Weighted cluster bounds for the attractive Hubbard model on the Shastry–Sutherland lattice at n = 3/2

Spin-½ electrons move on an infinite two-dimensional lattice with sites A, B, C and D in each cell. Each cell's bonds, with the far end's cell offset in brackets, are of two types:
  α (sides): A–B, A–C, B–D, C–D, B–A(1,0), D–C(1,0), C–A(0,1), D–B(0,1), with t = 1
  β (dimers): A–D, B–C(1,−1), with t = 2
Each site has five bonds.

  H = −Σ_bonds t T_ij + Σ_sites U d_i,

with T_ij = Σ_σ (c†_iσ c_jσ + h.c.), n_i = n_i↑ + n_i↓ and d_i = n_i↑ n_i↓. Here U = −3. There are n = 3/2 electrons per site, or 6 per cell, and e is the ground-state energy per site. How well do clusters of 2 to 8 sites, and stars, bound e from below?

Bounds are rounded outwards (lower ones down, upper ones up), and levels are rounded down unless marked “about”. Unless stated otherwise, gaps and percentages come from the printed numbers.

Single bonds. Sharing each site's terms equally among its bonds writes H − μ Σ n_i, with μ = 2.8, as a sum of two-site operators h.
  α, 8 per cell: h = −T_12 − 0.6(d_1 + d_2) − 0.56(n_1 + n_2). Its covalent and even ionic singlets form [[−1.12, −2], [−2, −1.72]]. With N = 0 to 4 electrons the lowest levels are 0, −1.56, −1.42 − 0.1√409 ≥ −3.4424, −3.28 and −3.44.
  β, 2 per cell: h = −2 T_12 − 0.6(d_1 + d_2) − 0.56(n_1 + n_2). Its covalent and even ionic singlets form [[−1.12, −4], [−4, −1.72]]. The levels are 0, −2.56, −1.42 − 0.1√1609 ≥ −5.4313, −4.28 and −3.44.
A cell has ⟨Σ n_i⟩ = 6, so e ≥ [8 × (−3.4424) + 2 × (−5.4313) + 2.8 × 6]/4 ≥ −5.4005.

Stars. Give each site its own terms, with μ = −0.5, and half of each of its bonds. Its neighbours then enter through a single orbital 2, with hopping ½√(Σt²).
  Σt² = 4 × 1² + 2², so h = −√2 T_12 − 3 d_1 + 0.5 n_1, with lowest levels 0, 0.25 − 0.25√33 ≥ −1.1862, −3.4402, −0.75 − 0.25√57 ≥ −2.6375 and −2 for N = 0 to 4.
So e ≥ [4 × (−3.4402) − 0.5 × 6]/4 = −4.1902.

Upper bounds come from trial states. Uncorrelated sites, filled at random so as to minimize just the on-site terms, have energy −2.25. A Hartree–Fock state in a doubled cell (densities that differ by up to 0.90 on equivalent sites) gives e ≤ −3.1372. Separate strips holding 13/15 of the bonds, in matrix-product states of bond dimension 120, give e ≤ −3.1681. A gap is the distance from a lower bound to −3.1681, relative to the energy −2.25 + 3.1681 = 0.9181 gained over the uncorrelated sites.

Anderson's clusters. Averaging a ground state over the lattice's symmetries keeps its energy and gives equivalent terms equal means. All sites are equivalent. So if a cluster operator h has the same total coefficient, for each type of term, as one cell of H − μ Σ n_i, then 4e − 6μ = ⟨h⟩, which is at least the lowest level λ of h over all sectors of particle number and Sᶻ. Each bound has its own best μ, and a cluster's means refer to a mixture of the lowest states of h with the right density. The table gives the lower bound on e when each total is shared equally, and when the shares are optimized. Sites are named by position, so B10 is site B of cell (1,0).
row | sites | shape | bonds | largest sector | equal weights | optimized | gap | seconds
(a) | A00 B00 D00 | triangle | 2α 1β | 9 | −3.5262 | −3.5262 | 39% | <0.1
(b) | A00 B00 C00 D00 | two triangles | 4α 1β | 36 | −3.9188 | −3.4439 | 30% | 0.1
(c) | A00 B00 D00 B01 C10 | two triangles | 4α 2β | 100 | −3.7151 | −3.4384 | 29% | 0.3
(d) | A00 B00 C00 D00 B01 | two triangles, one dangling site | 5α 1β | 100 | −4.2762 | −3.4276 | 28% | 0.2
(e) | A00 B00 C00 D00 B01 C10 | three triangles | 6α 2β | 400 | −3.6746 | −3.3975 | 25% | 0.5
(f) | A01 B01 D01 B02 C10 A11 C11 | three triangles, 4-ring | 7α 3β | 1225 | −3.6377 | −3.4157 | 27% | 3
(g) | B01 C10 A11 B11 C11 D11 B12 | three triangles, one dangling site | 7α 2β | 1225 | −3.9088 | −3.3906 | 24% | 1
(h) | A01 B01 D01 B02 C10 A11 C11 D11 | four triangles, 4-ring | 8α 4β | 4900 | −3.5709 | −3.4031 | 26% | 7
(i) | B01 C10 A11 B11 C11 D11 B12 C21 | four triangles | 8α 3β | 4900 | −3.7025 | −3.3733 | 22% | 3
With equal weights (b), (c), (d), (e), (f), (g), (h) and (i) each lose to some smaller cluster. Optimized, (b) with 4 sites beats every equal-weight row. At equal size, optimized (g) beats (f) and (i) beats (h) despite having fewer bonds.

Number the sites as listed, from 1. Row (b) has bonds α 12 13 24 34, β 14. Its optimized weights, at μ = 0.85, round to
  h = −8(T_12 + T_13 + T_24 + T_34)/4 − 4 T_14 − 6.87(d_1 + d_4)/2 − 5.13(d_2 + d_3)/2 − 3.32(n_1 + n_4)/2 − 0.08(n_2 + n_3)/2.
With 0, 1, 2, … electrons the lowest levels are about 0.00, −7.74, −16.76, −17.07, −18.859, −18.13, −18.875, −18.10, −18.80. The proved minimum gives e ≥ [−18.8754 + 0.85 × 6]/4 ≥ −3.4439.

Row (d) has bonds α 12 13 24 34 45, β 14. Its optimized weights, at μ = 0.82, round to
  h = −3.6(T_12 + T_13)/2 − 4.14(T_24 + T_34)/2 − 0.26 T_45 − 4 T_14 − 1.54 d_1 − 4.25(d_2 + d_3)/2 − 6.29 d_4 + 0.08 d_5 − 2.48 n_1 − 0.43(n_2 + n_3)/2 − 0.29 n_4 − 0.08 n_5.
The levels are about 0.00, −7.53, −16.38, −16.81, −18.45, −18.56, −18.630, −18.627, −18.631, −18.588, −18.56. The proved minimum gives e ≥ [−18.6312 + 0.82 × 6]/4 = −3.4278. A separate certificate, not shown, has less rounded coefficients, and its own minimum over all particle numbers gives −3.4276.

Row (e) has bonds α 12 13 24 34 45 46, β 14 56. Its optimized weights, at μ = 0.77, round to
  h = −2.83(T_12 + T_13)/2 − 3.39(T_24 + T_34)/2 − 1.78(T_45 + T_46)/2 − 3.44 T_14 − 0.56 T_56 − 1.16 d_1 − 2.75(d_2 + d_3)/2 − 8.02 d_4 − 0.07(d_5 + d_6)/2 − 2.12 n_1 − 0.62(n_2 + n_3)/2 + 0.73 n_4 − 1.07(n_5 + n_6)/2.
The levels are about 0.00, −6.11, −13.74, −15.11, −16.54, −17.00, −18.212, −18.201, −18.212, −18.200, −18.208, −18.15, −18.16. The proved minimum gives e ≥ [−18.2124 + 0.77 × 6]/4 = −3.3981. A separate certificate with less rounded coefficients gives −3.3975.

Row (i) has bonds α 13 23 34 35 46 56 67 68, β 12 36 78. In its certificate, at μ = 0.72, h is the sum over rows of the coefficient times the average of the operators.
operators | equal share | mean at equal shares (uncertified) | optimized coefficient, rounded
T_ij on α bonds, total −8:
  T_13, T_23, T_67, T_68 | 1/2 | 0.68 | −2.52
  T_34, T_35, T_46, T_56 | 1/2 | 0.90 | −5.48
T_ij on β bonds, total −4:
  T_12, T_78 | 2/3 | −0.17 | −0.81
  T_36 | 1/3 | 0.91 | −3.19
d_i, total −12:
  d_1, d_2, d_7, d_8 | 1/2 | 0.91 | 0
  d_3, d_6 | 1/4 | 0.14 | −9.7
  d_4, d_5 | 1/4 | 0.60 | −2.3
n_i, total −2.88:
  n_1, n_2, n_7, n_8 | 1/2 | 1.90 | −1.61
  n_3, n_6 | 1/4 | 0.69 | −0.74
  n_4, n_5 | 1/4 | 1.51 | −0.53
The levels are about 0.00, −5.25, −12.32, −13.49, −14.83, −15.61, −16.39, −17.01, −17.817, −17.815, −17.820, −17.817, −17.815, −17.812, −17.810, −17.76, −17.76. The proved minimum gives e ≥ [−17.8198 + 0.72 × 6]/4 ≥ −3.3750. A separate certificate with less rounded coefficients gives −3.3733. Equal weights let ⟨n_1⟩ exceed ⟨n_3⟩ by 1.21, and the optimum brings both to about 1.50.

Reweighting (i) gains 0.3292, or 62% of its gap at equal weights. By the unrounded bounds of separate runs, reweighting only n_i gives 70% of that gain, only d_i gives 70% and only T_ij gives 37%. Reweighting all but n_i gives over 99%, all but d_i gives 83% and all but T_ij gives 73%.

The gap 0.2052 of (i) splits among the terms of H by the difference of their uncertified means:
term | coefficient per site | mean in the bound | in the best trial state | part of the gap
T_ij on α bonds | −2 | 0.42957 | 0.25324 | 0.353
T_ij on β bonds | −1 | 0.57865 | 0.70467 | −0.126
d_i | −3 | 0.64517 | 0.65234 | −0.022

Result: −3.3733 ≤ e ≤ −3.1681, a gap of 22%. The lower bound comes from the separate certificate for row (i). The best mean-field energy found, −3.1372, is too high by 0.0309 to 0.2361.